Does a four-body molecule of mass ratio 8 lie below its two atoms?

In the 3D continuum and in atomic units, two particles of mass 8 and charge 1 and two of mass 1 and charge −1 interact by Coulomb forces alone. No exchange symmetry is imposed. Bound E, the bottom of the spectrum at zero total momentum.

Final and intermediate bounds are rounded outwards (lower ones down, upper ones up), with their coefficients rounded in the safe direction. Gaps come from the printed bounds.

1. Hylleraas and Ore's state. Call the positive particles 3 and 4, a distance R apart. Take ψ = φ + χ, with φ = exp(−(3r₁₃ + r₁₄ + 3r₂₄ + r₂₃)/2) and χ the same with 1 and 2 swapped. ψ is also unchanged by swapping 3 with 4, or (1, 2) with (3, 4). So the two repulsions, the four attractions and the four ⟨p²⟩ are each equal, and χ² counts as φ². At fixed R the integrals over 1 and 2 factor into convolutions, here divided by 4π.
For φ², in units of 1/64, e^(−3r) with e^(−r) gives f = −(3/R − 6)e^(−R) + (3/R + 2)e^(−3R). A factor 1/r on the first gives g = −(2/R − 8)e^(−R) + (2/R)e^(−3R) and one on the second gives h = (6/R)e^(−R) − (6/R + 8)e^(−3R).
The norm is ∫f²R² = 445/108, each repulsion is ∫f²R = 11/18 + 9·ln(4/3) ≈ 3.20025, and the attractions are ∫fgR² = 119/18 and ∫fhR² = 181/54. By parts, each p² gives (3∫fgR² + ∫fhR²)/2 = 313/27.
For φχ, in units of 1/96, e^(−2r) with e^(−2r) gives f = (3 + 6R + 4R²)e^(−2R). A factor 1/r on the first gives g = (6 + 12R)e^(−2R).
The norm is ∫f²R² = 297/64, each repulsion is ∫f²R = 75/16, and the attractions are ∫fgR² = 189/32. With θ the angle at 1, ∇₁φ·∇₁χ = (3/2 + (5/2)·cos θ)φχ, and by parts 1 + cos θ averages like 1/r₁₃. So each p² gives (5/2)∫fgR² − ∫f²R² = 81/8.
Adding them with the weights 1 and (2/3)², the squared ratio of their units, ⟨pᵢ²⟩ ≤ 2.60278 for all four, and the four attractions less the two repulsions are at least 3.21189. As Σ 1/(2mᵢ) = 9/8, the best dilation gives E ≤ −3.21189²/(4·(9/8)·2.60278) ≤ −0.8807. Two separate atoms do better: E ≤ −8/9 ≤ −0.8888.

2. Equal shares. Drop the repulsions, and let each particle split its kinetic energy equally among its attractive pairs. Each of the 4 pairs is a hydrogen atom, ak² − 1/r ≥ −1/(4a), where k is conjugate to r and a = 1/32 + 1/4 = 9/32. So E ≥ −4/(4·(9/32)) = −32/9 ≥ −3.5556.

3. Tuned shares. Write the momenta as Q/2 + uᵢ for the positive particles and −Q/2 + vⱼ for the negative ones, where Σ uᵢ = Σ vⱼ = 0. Let S = Σ uᵢ² and S′ = Σ vⱼ². The commutators of rᵢⱼ with uᵢ, −vⱼ and Q are 1/2, 1/2 and 1 times the canonical one. The kinetic energy is S/16 + S′/2 + 9Q²/32. Since (1/2)·0.293 + (1/2)·0.828 + 0.4395 = 1, k = 0.293uᵢ − 0.828vⱼ + 0.4395Q is conjugate to rᵢⱼ, and Σ k² ≤ 0.17170S + 1.3712S′ + 0.77265Q². With a = 0.364, aΣ k² is at most the kinetic energy, term by term, so E ≥ −4/(4·0.364) = −250/91 ≥ −2.7473.

4. Onsager's argument. Split 1/r = w + s with s = δ/(e^(δr) − 1). At wavenumber cδ, w's Fourier transform is proportional to 1/c² − Σ 2n/(n² + c²)², which is positive (Mathieu). So Σ qᵢqⱼw ≥ 0 with i = j included, and w(0) = δ/2. The w terms of all pairs are at least −(2 + 2)δ/4. Of the s terms keep only the attractions, with the last step's a and Hulthén's ak² − s ≥ −(1 − aδ)²/(4a):
E ≥ −4(1 − 0.364δ)²/(4·0.364) − δ ≥ −2.7473 + δ − 0.364δ². At δ = 1.4, E ≥ −2.0608.

Result: −2.0608 ≤ E ≤ −0.8888. Relative to the binding of two separate atoms, 8/9, the gaps are 300% (equal shares), 209% (tuned shares) and 132% (Onsager). Two separate atoms of reduced mass 8/9 have the energy −8/9. With exponents in the ratio 3 : 1 the trial state stays above that, so it proves no binding, and says nothing against it either. Both energies scale with the reduced mass, so that holds at every mass ratio.